Four spinless fermions on a ring with two barriers

Four spinless fermions (ħ = m = 1) move in the continuum on a ring of circumference 4, with −2 ≤ x ≤ 2, in the potential v(x) = 0.5χ[−1.5, −0.5] + 2χ[0.5, 1.5], where χ is 1 on its interval and 0 elsewhere. They have the softened dipolar repulsion w(r) = 2/(r² + 1)^(3/2) along the chord r = (4/π)|sin(πΔx/4)|. E is the lowest level without flux. What does a flux Φ of half a quantum do?

Bounds, including those on w and one-particle levels, are rounded outwards (lower ones down, upper ones up). Tabulated gaps come from the printed numbers.

The lowest one-particle levels are:
Φ | orbital | free wavenumber | energy to first order in v | certified at least
0 | 1 | 0 | 0 + 0.625 | 0.457
0 | 2, 3 | ±(1/2)π | 1.234 + 0.625 ± 0.398 | 1.433, 2.268
0 | 4, 5 | ±π | 4.935 + 0.625 ± 0 | 5.524, 5.672
0 | 6, 7 | ±(3/2)π | 11.103 + 0.625 ± 0.133 | 11.611, 11.872
½ | 1, 2 | ±(1/4)π | 0.308 + 0.625 ± 0.338 | 0.582, 1.027
½ | 3, 4 | ±(3/4)π | 2.776 + 0.625 ± 0.113 | 3.250, 3.675
½ | 5, 6 | ±(5/4)π | 7.711 + 0.625 ± 0.068 | 8.322, 8.388
Dropping w gives E ≥ 0.457 + 1.433 + 2.268 + 5.524 = 9.682, and w ≥ w(4/π) ≥ 0.471 for each of six pairs raises that to 12.508.

A preliminary trial state gives E ≤ 14.48. Bazley's inequality w ≥ P[P(w + c)⁻¹P]⁻¹P − c holds for any projection P and shift c > 0. If P keeps the orbital products with energy under the cutoff 14.48 + 6c, all others stay at or above 14.48, and a finite matrix gives the bound. Projected singly, the pairs in the orbitals (1,2,3,4), even or odd under exchange, would trade means for harmonic means:
pair | number | ⟨w⟩ | 1/⟨1/(w + 0.7)⟩ − 0.7
(1,2) odd | 1 | 1.033 − 0.383 ≈ 0.650 | 0.615
(1,3) odd | 1 | 0.976 − 0.267 ≈ 0.709 | 0.662
(1,4) odd | 1 | 1.017 − 0.103 ≈ 0.914 | 0.849
(2,3) odd | 1 | 0.967 − 0.080 ≈ 0.887 | 0.822
(2,4) odd | 1 | 1.018 − 0.178 ≈ 0.840 | 0.749
(3,4) odd | 1 | 1.009 − 0.203 ≈ 0.806 | 0.728
First order is about 9.682 + 0.650 + 0.709 + 0.914 + 0.887 + 0.840 + 0.806 ≈ 14.488. The cutoff 18.68 keeps seven states and gives 14.395. The best trial state's main configurations in the first eight orbitals have these uncertified weights.
orbitals | energy | in that matrix's lowest state | in the best trial state
(1,2,3,4) | 0.457 + 1.433 + 2.268 + 5.524 = 9.682 | 0.9996 | 0.9984
(1,2,4,5) | 0.457 + 1.433 + 5.524 + 5.672 = 13.086 | 0.0003 | 0.0004
(1,2,5,7) | 0.457 + 1.433 + 5.672 + 11.872 = 19.434 | left out | 0.0003
(1,2,4,6) | 0.457 + 1.433 + 5.524 + 11.611 = 19.025 | left out | 0.0003
(1,3,4,7) | 0.457 + 2.268 + 5.524 + 11.872 = 20.121 | left out | 0.0002
all others | – | 0.0001 | 0.0004

Rayleigh–Ritz gives upper bounds, and gaps are relative to w's effect, 4.79.
c | cutoff | states | lower | upper | gap | time
0.7 | 18.68 | 7 | 14.395 | 14.488 | 1.9% | 30 ms
1.5 | 23.48 | 20 | 14.458 | 14.477 | 0.40% | 30 ms
3 | 32.48 | 50 | 14.4721 | 14.4752 | 0.065% | 40 ms
7 | 56.48 | 211 | 14.47448 | 14.47468 | 0.0042% | 70 ms
15 | 104.48 | 908 | 14.47450 | 14.47468 | 0.0038% | 0.46 s
At the fixed cutoff 56.48, c = 0.35 gives 14.47434, c = 3.5 gives 14.47445, c = 7 gives 14.47448 and c = 7.7 gives only the omitted states' 56.48 − 6 × 7.7 = 10.28. Altogether 14.47450 ≤ E ≤ 14.47468. Even without w, the enclosures of the orbital energies would leave a gap of 0.00016.

The same method encloses the other state.
state | bound without w | main orbitals and weight | lower | upper | minus E
lowest level at Φ = ½ | 8.534 | (1,2,3,4), over 99% | 13.32152 | 13.32167 | [−1.15316, −1.15283]
The flux lowers the ground state by between 1.15283 and 1.15316.

Other repulsions give:
w | ground state at Φ = 0 | at Φ = ½ | shift
0.2/(r² + 1)^(3/2) | [10.16390, 10.16407] | [9.01597, 9.01611] | [−1.14810, −1.14779]
0.5/(r² + 1)^(3/2) | [10.88396, 10.88414] | [9.73511, 9.73525] | [−1.14903, −1.14871]
1/(r² + 1)^(3/2) | [12.08257, 12.08275] | [10.93226, 10.93240] | [−1.15049, −1.15017]
3/(r² + 1)^(3/2) | [16.85987, 16.86005] | [15.70451, 15.70466] | [−1.15554, −1.15521]